Ground-state energy of soft matter on a line with the dome-shaped repulsion max(0, 1 − (r/1.8)²)³

Identical classical particles lie on a line at mean density 1, with the pair energy v(r) = max(0, 1 − (r/1.8)²)³. They may coincide. Bound e₀, the infimum of the energy per particle e over all periodic configurations, with any cell and any number of particles in it.

Bounds are rounded outwards (lower ones down, upper ones up) after allowing for numerical error, which can move even a round value. Unless stated otherwise, gaps come from the printed bounds, and shares of the gap are rounded so that they add up.

Poisson summation gives, for any smooth and rapidly falling radial h,
e = [ĥ(0) − h(0)]/2 + ½ Σ n (v − h)(r) + ½ Σ m ĥ(k),
where n is the mean number of partners at distance r, m ≥ 0 is the Bragg intensity at |k| > 0 (1 for each reciprocal vector of a lattice), and transforms use exp(−2πik·x). The first term is Cohn and Kumar's bound if h ≤ v and ĥ ≥ 0. Numerically v̂(0) = 1.646, and v̂ dips to −0.035 at k = 0.73, so h = v isn't allowed. The evenly spaced crystal has its first Bragg shell at 1.000, and putting that at the dip would take (1.000/0.73) = 1.4 particles per site.

The best trial crystal from a wider scan, and four of its rivals, with each pair on a site costing v(0) = 1. Both v and e use the unrounded r, and e covers all shells, with the tail bounded.
crystal | per site | first three r (n) on other sites | v(r) | e, at most
evenly spaced | 1 | 1 (2), 2 (2), 3 (2) | 0.330, 0, 0 | 0.3305
evenly spaced | 2 | 2 (4), 4 (4), 6 (4) | 0, 0, 0 | 0.501
evenly spaced | 3 | 3 (6), 6 (6), 9 (6) | 0, 0, 0 | 1.001
evenly spaced | 4 | 4 (8), 8 (8), 12 (8) | 0, 0, 0 | 1.51
evenly spaced | 5 | 5 (10), 10 (10), 15 (10) | 0, 0, 0 | 2.01

A certificate of degree 3. With x = 0.5πr² and y = πk²/0.5, the transform takes x, x², x³ times e⁻ˣ to 0.5 − y, 0.75 − 3y + y², 1.875 − 11.25y + 7.5y² − y³ times 0.5^(−1/2) e⁻ʸ. So
h = (0.998 + 0.192x + 0.201x² − 0.0743x³) e⁻ˣ has
ĥ = 0.5^(−1/2) (1.1054375 + 0.040875y − 0.35625y² + 0.0743y³) e⁻ʸ.
Interval arithmetic proves h ≤ v and ĥ ≥ 0. It's nearly tight at r = 0 (v = 1.000, h = 0.9980), r = 1.41 (v = 0.05769, h = 0.05702) and k = 0.71 (ĥ = 0.0013). With ĥ(0) = 1.5633 it gives e₀ ≥ 0.282.

Higher degrees, verified in the same way, with the best of five widths. Gaps are relative to the upper bound. The shells (uncertified) are the first with a weight over 0.001 in the relaxed optimum, the cheapest n, m ≥ 0 that obey Poisson's formula to that degree. No configuration need have them.
degree | x/πr² | r (n) | k (m) | lower bound | gap | seconds (for that width)
3 | 0.5 | 0 (0.4), 1.407 (2.83) | 0.715 (2.02) | 0.2853 | 14% | 0.04
7 | 0.5 | 0 (0.4), 1.404 (2.81), 2.807 (2.81) | 0.712 (2), 1.425 (2) | 0.2863 | 13% | 0.06
15 | 2 | 0 (0.4), 1.404 (2.8), 1.422 (0.0069) | 0.712 (2), 1.425 (2) | 0.2863 | 13% | 0.1
Degrees 27 and 41 gave no better verified bound. So 0.2863 ≤ e₀ ≤ 0.3305.

The gap, from unrounded values, shell by shell in the best trial state:
shell | n or m | share of gap
r = 1 | 2 | 26.2%
r = 2 | 2 | 3.8%
r = 3 | 2 | under 0.1%
k = 1 | 2 | 70.0%
k = 2 | 2 | under 0.1%
k = 3 | 2 | under 0.1%
Farther shells supply under 0.1%.

The last h also proves e₀ ≥ 0.7863ρ − 0.5 at every density ρ.

The relaxed optimum ignores that particles are indivisible. Its shells, unrounded, give the count X in a random interval of length 1.4 the variance 0.006, but an integer with that mean has at least 0.24. Averaging (X − 1)(X − 2) ≥ 0 gives Yamada's condition Σ n γ(r) ≥ 0.8, where γ is the overlap of two such windows, which ends at r = 1.4. So h + λγ ≤ v adds 0.4λ to the bound. With λ ≈ 0.43 and a new h of degree 15, 0.3030 ≤ e₀ ≤ 0.3305, which closes 38% of the gap. The first shells move to r (n) = 0 (0.45), 1.191 (0.83), 1.646 (2.54).